Low levels of the logarithmic potential for bottomonium, bounded by tangent power laws

In the continuum in three dimensions, H = −0.2∇² + V(r), in GeV and GeV⁻¹, for two quarks of mass 5, with V(r) = 0.75 ln r. A level (n,ℓ) has n radial nodes and angular momentum ℓ. Bound (0,0), (0,1), (1,0), (1,1), (0,3), (1,2), (0,4), (2,1) and (3,0), with errors relative to each level's kinetic energy.

Bounds are rounded outwards (lower ones down, upper ones up). Errors and gaps come from the printed numbers.

Here V′ = 0.75/r is positive, and V″ = −0.75/r². If V is a convex function of h(r), each tangent c + a h lies below V and bounds every level from below, by min–max. Concavity gives upper bounds. Any contact radius t is valid. The tables round the best t, and give the tangent's a and c, the level in the potential a h, and the bound that results. Errors are measured from the middle of the node count's intervals, in the last table.

For h = −1/r, rV″ + 2V′ = 0.75/r is positive, so V is convex in h. Then a = 0.75t and c = 0.75(1 + ln(t)). The Coulomb levels give E ≥ c − 1.25a²/N², with N = n + ℓ + 1. This is best where t³V′ = 0.75t² equals 0.4N².
level | N | t | a | c | level of a h | lower | error
(0,0) | 1 | 0.73 | 0.5475 | 0.5140 | −0.3747 | 0.139 | 40%
(0,1) | 2 | 1.46 | 1.095 | 1.0338 | −0.3747 | 0.659 | 20%
(1,0) | 2 | 1.46 | 1.095 | 1.0338 | −0.3747 | 0.659 | 62%
(1,1) | 3 | 2.2 | 1.650 | 1.3413 | −0.3781 | 0.963 | 41%
(0,3) | 4 | 2.9 | 2.175 | 1.5485 | −0.3696 | 1.178 | 11%
(1,2) | 4 | 2.9 | 2.175 | 1.5485 | −0.3696 | 1.178 | 31%
(0,4) | 5 | 3.7 | 2.775 | 1.7312 | −0.3850 | 1.346 | 8.3%
(2,1) | 4 | 2.9 | 2.175 | 1.5485 | −0.3696 | 1.178 | 52%
(3,0) | 4 | 2.9 | 2.175 | 1.5485 | −0.3696 | 1.178 | 73%

For h = r², rV″ − V′ = −1.5/r is negative, so V is concave in h. Then a = 0.375/t² and c = 0.75 ln(t) − 0.375. The oscillator gives E ≤ c + M√(0.2a), with M = 4n + 2ℓ + 3. This is best where t³V′ = 0.75t² equals 0.1M².
level | M | t | a | c | level of a h | upper | error
(0,0) | 3 | 1.1 | 0.3099 | −0.3035 | 0.7469 | 0.444 | 42%
(0,1) | 5 | 1.83 | 0.1120 | 0.0782 | 0.7483 | 0.827 | 24%
(1,0) | 7 | 2.6 | 0.05547 | 0.3416 | 0.7373 | 1.079 | 50%
(1,1) | 9 | 3.3 | 0.03444 | 0.5204 | 0.7469 | 1.268 | 40%
(0,3) | 9 | 3.3 | 0.03444 | 0.5204 | 0.7469 | 1.268 | 13%
(1,2) | 11 | 4 | 0.023438 | 0.6647 | 0.7531 | 1.418 | 33%
(0,4) | 11 | 4 | 0.023438 | 0.6647 | 0.7531 | 1.418 | 11%
(2,1) | 13 | 4.7 | 0.016976 | 0.7857 | 0.7575 | 1.544 | 46%
(3,0) | 15 | 5.5 | 0.012397 | 0.9036 | 0.7469 | 1.651 | 53%

For h = −1/√r, rV″ + 3V′/2 = 0.375/r is positive, so V is convex in h. Then a = 1.5√t and c = 0.75(2 + ln(t)). By scaling, E ≥ c + 0.2ε(5a)^(4/3), where ε is a node-count bound for −∇² − 1/√r.
level | ε | t | a | c | level of a h | lower | error
(0,0) | −0.43805 | 0.82 | 1.3583 | 1.3512 | −1.1268 | 0.224 | 17%
(0,1) | −0.28662 | 1.55 | 1.8675 | 1.8287 | −1.1271 | 0.701 | 9.1%
(1,0) | −0.26321 | 1.76 | 1.9900 | 1.9240 | −1.1266 | 0.797 | 25%
(1,1) | −0.20981 | 2.5 | 2.3717 | 2.1872 | −1.1347 | 1.052 | 17%
(0,3) | −0.18401 | 3 | 2.5981 | 2.3240 | −1.1238 | 1.200 | 4.7%
(1,2) | −0.17682 | 3.2 | 2.683282 | 2.37236 | −1.12740 | 1.244 | 14%
(0,4) | −0.15918 | 3.7 | 2.8853 | 2.4812 | −1.1181 | 1.363 | 3.8%
(2,1) | −0.16942 | 3.4 | 2.7659 | 2.4178 | −1.1248 | 1.293 | 21%
(3,0) | −0.16171 | 3.6 | 2.8460 | 2.4607 | −1.1153 | 1.345 | 28%

For h = √r, rV″ + V′/2 = −0.375/r is negative, so V is concave in h. Then a = 1.5/√t and c = 0.75(ln(t) − 2). By scaling, E ≤ c + 0.2ε(5a)^(4/5), where ε is a node-count bound for −∇² + √r.
level | ε | t | a | c | level of a h | upper | error
(0,0) | 1.8334 | 0.95 | 1.5390 | −1.5385 | 1.8761 | 0.338 | 13%
(0,1) | 2.3005 | 1.68 | 1.15728 | −1.1109 | 1.8740 | 0.764 | 7.7%
(1,0) | 2.5507 | 2.2 | 1.0113 | −0.9087 | 1.8654 | 0.957 | 18%
(1,1) | 2.8544 | 2.9 | 0.88083 | −0.7015 | 1.8691 | 1.168 | 13%
(0,3) | 2.9545 | 3.1 | 0.85194 | −0.6514 | 1.8837 | 1.233 | 4.1%
(1,2) | 3.1204 | 3.6 | 0.79057 | −0.5393 | 1.8740 | 1.335 | 11%
(0,4) | 3.2124 | 3.9 | 0.759555 | −0.4793 | 1.8685 | 1.390 | 3.4%
(2,1) | 3.2859 | 4.1 | 0.74080 | −0.4418 | 1.8734 | 1.432 | 16%
(3,0) | 3.4522 | 4.6 | 0.69938 | −0.3555 | 1.8796 | 1.525 | 20%

A validated node count gives the true levels. They are shown with the gap between the best bounds above and the uncertified kinetic energy and mean radius:
level | E between | envelope gap | ⟨T⟩ | ⟨r⟩
(0,0) | 0.2875 and 0.2876 | 30% | 0.375 | 1.02
(0,1) | 0.7351 and 0.7352 | 17% | 0.375 | 1.74
(1,0) | 0.8899 and 0.8900 | 43% | 0.375 | 2.30
(1,1) | 1.1175 and 1.1176 | 31% | 0.375 | 3.03
(0,3) | 1.2174 and 1.2175 | 8.8% | 0.375 | 3.20
(1,2) | 1.2949 and 1.2950 | 24% | 0.375 | 3.76
(0,4) | 1.3771 and 1.3772 | 7.2% | 0.375 | 3.93
(2,1) | 1.3725 and 1.3726 | 37% | 0.375 | 4.32
(3,0) | 1.4511 and 1.4512 | 48% | 0.375 | 4.88

Of the eight steps between these levels in order of energy, the envelopes prove (0,0) < (0,1), (0,1) < (1,0), (1,0) < (1,1), (1,1) < (0,3) and (0,3) < (1,2). Convexity in −1/r itself (Baumgartner–Grosse–Martin) puts (1,0) above (0,1), (1,2) above (0,3), (2,1) above (1,2) and (3,0) above (2,1), in fact by 0.15, 0.078, 0.078 and 0.079. Concavity in r² puts (1,1) below (0,3) and (1,2) below (0,4), in fact by 0.10 and 0.082.